The mixture A₆B₅ in a one-dimensional trap, with contact forces

Six bosons A of mass 6 and five bosons B of mass 1 move in ℝ, each with p²/2m + ½mx² (ħ = ω = 1). A pair at distance r has V = −0.1δ(r) for AA, V = 0.4δ(r) for AB and V = 0.2δ(r) for BB. E is the ground-state energy.

Bounds, including those on the pairs' levels, are rounded outwards (lower ones down, upper ones up). The gap and its percentage come from the printed numbers.

The total mass is 36 + 5 = 41. Post's identity makes H − 1/2 a sum of pair terms ½wp² + ½kr² + V, with k = mm′/41 and w = (m + m′)²/(41mm′). For gδ(r) the lowest level is η√(wk), where 2Γ(¾ − η/2)/Γ(¼ − η/2) = −γ and γ = g/(w³k)^¼.
pair | number | k | w | √(wk) | γ | η | level ≥
AA | 15 | 36/41 | 4/41 | 0.2927 | −0.5918 | 0.0769 | 0.0225
AB | 30 | 6/41 | 49/246 | 0.17073 | 2.1691 | 1.10591 | 0.1888
BB | 10 | 1/41 | 4/41 | 0.04878 | 2.8991 | 1.1806 | 0.0575
So E ≥ 0.5 + 15 × 0.0225 + 30 × 0.1888 + 10 × 0.0575 = 7.0765.

The internal kinetic energy of A₆ and B₅ can be reshared, since any normalized mix of pᵢ − P/N, pⱼ − P′/N′ and two species' relative momentum is conjugate to r, with P and P′ their total momenta. A share s from N bosons of total mass M gives like pairs w = 4s/M, and n unlike pairs √w = Σ√(s(N − 1)²/Mn) + √((M + M′)²/41MM′n). A gives 0.91 (was 36/41) to AA and 0.09 (was 5/41) to AB; B gives 0.86 (was 36/41) to AB and 0.14 (was 5/41) to BB (20 ms to optimize).
pair | w, rounded down | √(wk) | γ | η | level ≥
AA | 0.91 × 1/9 ≥ 0.10111 | 0.2980 | −0.5761 | 0.0907 | 0.0270
AB | [√(0.09 × 5/216) + √(0.86 × 8/75) + √(41/5400)]² ≥ 0.18979 | 0.1667 | 2.249 | 1.1156 | 0.1859
BB | 0.14 × 4/5 ≥ 0.11200 | 0.05227 | 2.614 | 1.1548 | 0.0603
Now E ≥ 0.5 + 15 × 0.0270 + 30 × 0.1859 + 10 × 0.0603 = 7.0850.

From above take exp(−½Σar²), with a = 1.3 for AA, 0.066 for AB and 0.0074 for BB. A pair has ⟨r²⟩ = (1/2)R and ⟨δ⟩ = 1/√(πR), where R is its resistance in a network of conductances a. Modes within A have stiffness 6 × 1.3 + 5 × 0.066 = 8.13 and within B have stiffness 6 × 0.066 + 5 × 0.0074 = 0.433. Energies are rounded up.
pair | R | (1/4)a(1/m + 1/m′) | (1/4)kR | ⟨V⟩ | all such pairs
AA | 2/8.13 ≈ 0.246002 | 0.1084 | 0.0541 | −0.1137 | 0.7320
AB | (5/6)/8.13 + (4/5)/0.433 + 1/1.980 ≈ 2.455 | 0.0193 | 0.0899 | 0.1441 | 7.5990
BB | 2/0.433 ≈ 4.619 | 0.0037 | 0.0282 | 0.0526 | 0.8450
With the centre of mass, E ≤ 9.6760.

So 7.0850 ≤ E ≤ 9.6760. The gap 2.5910 is 40% of the trial state's Σ|⟨V⟩| = 6.55, and resharing gained little. Gaussians of the unrounded widths overshoot the reshared levels by totals of 0.2423 for AA, 2.0228 for AB and 0.2656 for BB, leaving 0.0603 for the trial state's extra kinetic energy and rounding. Repulsion wins, as E is above the free 5.5.

Changing only AB gives:
V for AB | A's share to AB | Post | reshared | upper
−0.4δ(r) | 0.491 | −10.384 | −8.498 | −3.488
0.2δ(r) | 0.054 | 6.095 | 6.146 | 7.368
0.8δ(r) | 0.14 | 7.913 | 7.918 | 13.593